Ground state of 8 particles with the inverse-cube repulsion 1/r³ in a hard-walled disc

8 identical classical particles are confined to the disc ρ ≤ 1 in 2 dimensions. Each of the 28 pairs adds v = 1/r³, with r the straight-line distance. Enclose the lowest energy E₀ over all configurations.

Bounds, including the cost of any other n, are rounded outwards (lower ones down, upper ones up). Gaps come from the printed bounds.

The tangent in r² at r = 1.51 gives v ≥ 0.72612 − 0.19108r² (rounded outwards). All points lie in a ball of squared radius 1, so Σ_pairs r² ≤ 64, and E₀ ≥ 8.1. A regular 8-gon at ρ = 1 has the distances 0.765, 1.414, 1.848, 2. Unrounded, they give v = 2.23, 0.354, 0.159, 0.125, so E₀ ≤ 22.45.

The best of 600 numerical descents (7 mirror lines), with its particles grouped by ρ, and with distances and energies from the unrounded positions:
particles | ρ | azimuths φ (°) | nearest r | Σv within
1 | 0 | – | 1 | 0
7 | 1 | 0 51 103 154 206 257 309 | 0.868 | 13.487603
Pairs between rows add 7.000000. The total, verified and rounded up, gives E₀ ≤ 20.4877.

Let K(x, x′) = Σ_m K_m(ρ, ρ′) cos m(φ − φ′). If each K_m is a positive semidefinite form in a few functions of ρ, then Σ_ij K, with i = j included, is a sum of squares. Subtracting it and sharing the one-body terms among the pairs gives E₀ ≥ 28 min [v − 2K(x, x′) + W(x) + W(x′)] with W = −K(x, x)/7. With functions adapted to the trial configuration above, a semidefinite program picks K at sampled positions, and the minimum is then bounded rigorously on small cells that cover all positions. Its dual, the relaxed optimum, is a pair distribution that no configuration need have. The table gives its (uncertified) particle count and mean ρ in zones cut midway between the rows above, omitting zones with under 0.01 and merging neighbours whose means nearly coincide. Gaps are relative to 8a|v′(a)| = 36.7, with a = 0.868 the median nearest distance.
functions for m = 0, 1, … | relaxed optimum | lower bound | gap | seconds
2 1 1 | 8 at 1 | 12.90 | 21% | 3.8
3 2 1 1 | 8 at 1 | 17.10 | 9.2% | 3.9
4 3 2 2 1 1 1 | 1 at ≈0, 7 at 1 | 20.4844 | 0.0090% | 4.2

A harmonic costs nothing on a thin ring where its own sum vanishes. On the trial's largest row, the unrounded angles give Σ_ij cos m(φ − φ′) = 0 for m = 1 to 6. Most of the best kernel's gap of 0.0033 is lost in passing from sampled positions to whole cells.

The number n of particles with ρ < 0.5 is 1 in the trial and 1 in the best kernel's relaxed optimum. Once n is fixed, pairs with two, one or no particles there can have separate minima. For n = 1 a new kernel gives 7 × 0.8444663 + 21 × 0.6939913 ≥ 20.4850. One more kernel is made for n = 0 and one for n = 2 to 8 together (15 s in all), and each n takes the best bound from any kernel, the earlier ones included:
n | E, at least
0 | 22.4290
1 | 20.4850
2 | 24.0857
3 | 27.6495
4 to 8 | 30.7648
Every ground state thus has n = 1, and any other n costs at least 1.9 more. In all, 20.4850 ≤ E₀ ≤ 20.4877, a gap of 0.0074% against the tangent's 34%.